Relaxation rate of a birth–death process with pairwise autocatalysis

A count n = 0, 1, 2, … rises by one at rate b(n) = 12 + 4n + 0.1n(n − 1) (inflow + division + pairwise autocatalysis) and falls by one at rate d(n) = n + 0.1n(n − 1) + 0.1n(n − 1)(n − 2) (decay + pairwise competition + three-body loss). Bound the generator's gap Δ, with no cut-off on n.

Bounds are rounded outwards (lower ones down, upper ones up), and the constant B in Hardy's inequality is rounded up. Percentages come from the printed bounds.

For any observable f, the differences f(n+1) − f(n) decay under a tridiagonal matrix whose row n is −d(n), a(n) = b(n) + d(n+1), −b(n+1). Constants drop out, so its lowest level is Δ. A positive trial vector with successive ratios v(n) gives Chen's Barta-type bound Δ ≥ inf κ(n), κ = a(n) − d(n)/v(n−1) − b(n+1)v(n).
With v = 1, κ = 0.3n² − 0.3n − 3, and runs −3, −3, −2.4, −1.2, 0.6, 3, …. Its least value is at n = 0, and gives no bound.

From π(n+1)/π(n) = b(n)/d(n+1), the equilibrium π runs 0.000033, 0.00040, 0.0029, 0.0139, 0.0449, 0.1008, 0.1632, 0.1977, 0.1851, 0.1379, 0.0836, 0.0422, 0.0180, 0.0066, 0.0021, …, with median 7. Hardy's inequality gives Δ ≥ 1/(4B), where B is the largest product of a tail's probability and the resistance Σ1/(πb) between it and the median. From the unrounded π, the largest on each side are 0.00003304 × 2701 for n ≤ 0 and 0.2911 × 0.2233 for n ≥ 9. So Δ ≥ 1/(4 × 0.0893) ≥ 2.79.

To force κ ≥ x, take p(n) = b(n+1)v(n) from the pivots p(n) = a(n) − x − b(n)d(n)/p(n−1):
n | b | d | a | p at x = 7.8, rounded down | at 7.9, up
0 | 12 | 0 | 13 | 5.2 | 5.1
1 | 16 | 1 | 18.2 | 7.323 | 7.163
2 | 20.2 | 2.2 | 24.4 | 10.53 | 10.3
3 | 24.6 | 4.2 | 32.2 | 14.58 | 14.27
4 | 29.2 | 7.6 | 42.2 | 19.17 | 18.75
5 | 34 | 13 | 55 | 24.14 | 23.53
6 | 39 | 21 | 71.2 | 29.47 | 28.5
7 | 44.2 | 32.2 | 91.4 | 35.3 | 33.57
8 | 49.6 | 47.2 | 116.2 | 42.07 | 38.57
9 | 55.2 | 66.6 | 146.2 | 51.01 | 42.99
10 | 61 | 91 | 182 | 65.37 | 44.98
11 | 67 | 121 | 224.2 | 92.38 | 36.07
12 | 73.2 | 157.2 | 273.4 | – | −53.51
As p(11) ≥ b(12), continue with v = 1. Then κ(12 + j) − 7.8 ≥ 0.3j² + 6.9j + 28.8 ≥ 0, so Δ ≥ 7.8. The pivot −53.51 shows that a finite block has a level at or below 7.9, so Δ ≤ 7.9.

The same two tests, with x optimized:
pivots kept | tail v | Δ ≥ | Δ ≤ | width over the best upper bound | seconds
2 | 1 | none | 10.9 | – | 0.04
5 | 1 | 0.0856 | 9.13 | 115% | 0.05
7 | 1 | 3.90 | 8.65 | 60% | 0.04
10 | 1 | 7.59 | 8.09 | 6.3% | 0.04
12 | 1 | 7.853 | 7.918 | 0.83% | 0.05
15 | 1 | 7.87714 | 7.8786 | 0.019% | 0.04
17 | 1 | 7.87747 | 7.87754 | <0.001% | 0.03

So 7.87747 ≤ Δ ≤ 7.87754, a width of under 0.001% of the upper bound. Hardy reaches 35% of that bound. The test function n has ⟨b⟩/Var n ≈ 47.1/4.07, about 1.47 times that bound (uncertified).